Consistent marginals for the spin-½ XXZ chain with a Dzyaloshinskii–Moriya term

Each site n ∈ ℤ has a spin Sₙ of length ½ (ħ = 1), and

H = Σₙ [SˣₙSˣₙ₊₁ + SʸₙSʸₙ₊₁ + 3 SᶻₙSᶻₙ₊₁ + SᶻₙSˣₙ₊₁ − SˣₙSᶻₙ₊₁].

Bound the ground-state energy per site, e, by requiring a cluster's density matrix to look translation invariant.

Gaps and percentages come from the printed, rounded numbers, unless stated otherwise.

On S₁S₂S₃, sharing each term equally among its copies gives

K = (1/2) (Sˣ₁Sˣ₂ + Sʸ₁Sʸ₂ + Sˣ₂Sˣ₃ + Sʸ₂Sʸ₃ + Sᶻ₁Sˣ₂ − Sˣ₁Sᶻ₂ + Sᶻ₂Sˣ₃ − Sˣ₂Sᶻ₃) + (3/2) (Sᶻ₁Sᶻ₂ + Sᶻ₂Sᶻ₃),

whose translates add up to H. The lowest of the 8 levels of K is −0.9621. The lowest is a root of 16λ³ + 4λ² − 12λ − 1. So e ≥ −0.9621 (bounds are verified and rounded outwards). Averaged over translations, the true state has the same reduced density matrix (marginal) on S₁S₂ and S₂S₃, and minimizing ⟨K⟩ under that condition raises the bound to −0.9254. To see what matters, each row below requires one more operator to have the same mean on all its copies in the cluster. Each was picked for its gain and simplicity, from up to 13 tried at that step.

operator | copies' means in the previous optimal density matrix | e ≥ | part of the full gain so far
SᶻₙSˣₙ₊₁ | −0.053, −0.086 | −0.9590 | 8%
SᶻₙSˣₙ₊₁ − SˣₙSᶻₙ₊₁ | −0.165, −0.105 | −0.9254 | 100%

The multipliers of these conditions add terms that cancel between translates. Rounded, they give the certificate

K′ = 0.5 (Sˣ₁Sˣ₂ + Sʸ₁Sʸ₂) + 0.5 (Sˣ₂Sˣ₃ + Sʸ₂Sʸ₃) + 1.5 Sᶻ₁Sᶻ₂ + 1.5 Sᶻ₂Sᶻ₃ − 0.5 (Sᶻ₁Sˣ₂ − Sˣ₁Sᶻ₂) + 1.5 (Sᶻ₂Sˣ₃ − Sˣ₂Sᶻ₃) + 2 Sᶻ₁Sˣ₂ − 2 Sᶻ₂Sˣ₃.

The lowest of the 8 levels of K′ is −(1 + √41)/8 ≈ −0.9254. So e ≥ −0.9254.

On S₁…S₅, equal shares give −0.9274, and equal marginals on S₁…S₄ and S₂…S₅ give −0.8827.

operator | copies' means in the previous optimal density matrix | e ≥ | part of the full gain so far | lost if only this row is dropped (from unrounded values)
SˣₙSˣₙ₊₁ + SʸₙSʸₙ₊₁ | −0.31, −0.17, −0.17, −0.31 | −0.9059 | 48% | 0.6%
SᶻₙSˣₙ₊₃ | −0.046, −0.102 | −0.8996 | 62% | 4%
SˣₙSʸₙ₊₁Sʸₙ₊₂Sᶻₙ₊₃ | −0.026, −0.006 | −0.8887 | 87% | 3%
SˣₙSᶻₙ₊₁ | 0.095, 0.059, 0.068, 0.091 | −0.8860 | 93% | 6%
SᶻₙSˣₙ₊₁ − SˣₙSᶻₙ₊₁ | −0.139, −0.143, −0.132, −0.149 | −0.8842 | 97% | 5%
SˣₙSˣₙ₊₁ | −0.130, −0.126, −0.126, −0.129 | −0.8834 | 98% | 2%

Rounded, the multipliers of these conditions give

K″ = 0.25 (Sˣ₁Sˣ₂ + Sʸ₁Sʸ₂) + 0.2 (Sˣ₂Sˣ₃ + Sʸ₂Sʸ₃) + 0.4 (Sˣ₃Sˣ₄ + Sʸ₃Sʸ₄) + 0.15 (Sˣ₄Sˣ₅ + Sʸ₄Sʸ₅) + 0.75 Sᶻ₁Sᶻ₂ + 0.75 Sᶻ₂Sᶻ₃ + 0.75 Sᶻ₃Sᶻ₄ + 0.75 Sᶻ₄Sᶻ₅ + 0.3 (Sᶻ₁Sˣ₂ − Sˣ₁Sᶻ₂) + 0.05 (Sᶻ₂Sˣ₃ − Sˣ₂Sᶻ₃) + 0.6 (Sᶻ₃Sˣ₄ − Sˣ₃Sᶻ₄) + 0.05 (Sᶻ₄Sˣ₅ − Sˣ₄Sᶻ₅) + 0.15 Sᶻ₁Sˣ₄ − 0.15 Sᶻ₂Sˣ₅ − 0.55 Sˣ₁Sʸ₂Sʸ₃Sᶻ₄ + 0.55 Sˣ₂Sʸ₃Sʸ₄Sᶻ₅ + 0.25 Sˣ₁Sᶻ₂ − 0.55 Sˣ₂Sᶻ₃ + 0.6 Sˣ₃Sᶻ₄ − 0.3 Sˣ₄Sᶻ₅ − 0.3 Sˣ₁Sˣ₂ + 0.4 Sˣ₂Sˣ₃ + 0.05 Sˣ₃Sˣ₄ − 0.15 Sˣ₄Sˣ₅.

The lowest of the 32 levels of K″ is −0.88563. So e ≥ −0.8857. The last row's −0.8834 uses the multipliers before rounding, and the full −0.8827 uses all the conditions, in separate certificates.

Matrix-product states of bond dimension χ give e ≤ −0.829 (χ = 2), −0.849 (χ = 4) and −0.855 (χ = 8 to 32). The best product state found has −0.750, so the correlation energy is about 0.105. The table's three lower bounds impose no condition, equal means for the terms of H, and equal marginals. The gap from the third to −0.855 is given relative to the correlation energy.

cluster | states | no condition | terms of H | marginals | gap | time
S₁S₂ | 4 | −1.369 | −1.369 | −1.369 | 490% | 0.2 s
S₁S₂S₃ | 8 | −0.9621 | −0.9621 | −0.9254 | 67% | 0.01 s
S₁…S₄ | 16 | −1.012 | −0.939 | −0.9254 | 67% | 0.01 s
S₁…S₅ | 32 | −0.9274 | −0.902 | −0.8827 | 26% | 0.02 s
S₁…S₆ | 64 | −0.946 | −0.889 | −0.8824 | 26% | 0.09 s
S₁…S₇ | 128 | −0.910 | −0.879 | −0.874 | 18% | 2 s

Hence −0.874 ≤ e ≤ −0.855. The lower bound comes from the marginals on S₁…S₇, by a separate certificate that is not printed. On S₁…S₇, operators outside H close 21% of the gap left at −0.879.

uncertified mean | optimum on 3 spins | on 7 | trial state
SˣₙSˣₙ₊₁ + SʸₙSʸₙ₊₁ | −0.301 | −0.234 | −0.213
SᶻₙSᶻₙ₊₁ | −0.156 | −0.172 | −0.180
SᶻₙSˣₙ₊₁ − SˣₙSᶻₙ₊₁ | −0.156 | −0.123 | −0.104
SᶻₙSˣₙ₊₁ | −0.078 | −0.062 | −0.052

The optimum has entropy 1.00 bits on S₁S₂S₃ but 1.20 on S₁S₂, a drop that no translation-invariant state can have. On S₁…S₇ the drop is 0.34 bits.

With coefficient g on O = SᶻₙSˣₙ₊₁ − SˣₙSᶻₙ₊₁, equal marginals within S₁…S₆ and freshly optimized trial states with χ ≤ 16 give:

g | e ≥ | e ≤ | product state | gap | ⟨O⟩ at the optimum | in the trial state
0.25 | −0.850 | −0.831 | −0.750 | 23% | −0.0001 | −0.00004
0.5 | −0.850 | −0.831 | −0.750 | 23% | −0.0001 | −0.0001
1 | −0.8824 | −0.855 | −0.750 | 26% | −0.151 | −0.104
1.5 | −0.965 | −0.925 | −0.750 | 23% | −0.165 | −0.170
2 | −1.063 | −1.021 | −0.750 | 15% | −0.233 | −0.212